Bazley's bounds for two particles on a 3-sphere, with Lorentzian repulsion

Two spin-½ fermions on the surface of a 3-sphere in ℝ⁴ have H = −½(∇₁² + ∇₂²) + V, with V = 20/(1 + r²) along the chord r, for unit radius. E is the lowest level of symmetry ¹P°, whose states are functions of r times z₁ + z₂.

Bounds are rounded outwards (lower ones down, upper ones up). Gaps come from the printed numbers.

Write the state as f(r) times the free state with orbital momenta 0 and 1. On f, H = 3/2 + K + V, and means ⟨…⟩ have the weight r²(4 − r²)^(3/2) on [0, 2]. Here Krᵏ = ¼k(k + 6) rᵏ − k(k + 1) rᵏ⁻², so Kr² = −6 + 4r² and Kr⁴ = −20r² + 10r⁴. ⟨Krᵏ⟩ = 0 gives ⟨r²⟩ = 3/2, ⟨r⁴⟩ = 3, ⟨r⁶⟩ = 7, ⟨r⁸⟩ = 18 and ⟨r¹⁰⟩ = 99/2.

K has eigenfunctions f₀ = 1, f₁ = 1 − (2/3)r² and f₂ = 1 − (5/3)r² + (1/2)r⁴, at 0, 4 and 10, and ⟨f₁²⟩ = ⟨1 − (4/3)r² + (4/9)r⁴⟩ = 1 − 2 + 4/3 = 1/3 and ⟨f₂²⟩ = ⟨1 − (10/3)r² + (34/9)r⁴ − (5/3)r⁶ + (1/4)r⁸⟩ = 1 − 5 + 34/3 − 35/3 + 9/2 = 1/6. If P projects on the first n, Schwarz's inequality gives Bazley's V ≥ P(PV⁻¹P)⁻¹P. K plus this smaller operator is an n × n matrix with all other levels untouched, so its levels are lower bounds. V⁻¹ = (1 + r²)/20 needs
⟨f₀|1 + r²|f₀⟩ = ⟨1 + r²⟩ = 1 + 3/2 = 5/2
⟨f₀|1 + r²|f₁⟩ = ⟨1 + (1/3)r² − (2/3)r⁴⟩ = 1 + 1/2 − 2 = −1/2
⟨f₁|1 + r²|f₁⟩ = ⟨1 − (1/3)r² − (8/9)r⁴ + (4/9)r⁶⟩ = 1 − 1/2 − 8/3 + 28/9 = 17/18
⟨f₀|1 + r²|f₂⟩ = ⟨1 − (2/3)r² − (7/6)r⁴ + (1/2)r⁶⟩ = 1 − 1 − 7/2 + 7/2 = 0
⟨f₁|1 + r²|f₂⟩ = ⟨1 − (4/3)r² − (13/18)r⁴ + (23/18)r⁶ − (1/3)r⁸⟩ = 1 − 2 − 13/6 + 161/18 − 6 = −2/9
⟨f₂|1 + r²|f₂⟩ = ⟨1 − (7/3)r² + (4/9)r⁴ + (19/9)r⁶ − (17/12)r⁸ + (1/4)r¹⁰⟩ = 35/72.
Normalized, V⁻¹ ≈ [[0.1250, −0.04330, 0], [−0.04330, 0.1417, −0.04714], [0, −0.04714, 0.1458]], which is inverted before rounding.
n = 1 gives the level 20/(5/2) ≈ 8.000, but f₁ stays at 4, so only E − 3/2 ≥ 4.
For n = 2, inverting and adding K gives [[8.947, 2.735], [2.735, 11.895]], with lowest eigenvalue 10.421 − √(1.474² + 2.735²) ≈ 7.314 < 10, so E − 3/2 ≥ 7.314.
For n = 3, inverting and adding K gives [[9.0769, 3.1088, 1.0049], [3.1088, 12.9744, 2.9010], [1.0049, 2.9010, 17.7949]], with lowest eigenvalue 7.327 < 18, so E − 3/2 ≥ 7.326.

Rayleigh–Ritz in the same functions gives upper bounds. Here are the bounds on E − 3/2, with gaps relative to V's shift of this level, about 7.33.
n | lower | upper | gap
1 | 4.000 | 9.099 | 70%
2 | 7.314 | 7.363 | 0.67%
4 | 7.326870 | 7.326890 | 0.00027%
8 | 7.3268835384 | 7.3268835399 | 2.0×10⁻⁸%
Altogether 8.8268835384 ≤ E ≤ 8.8268835399.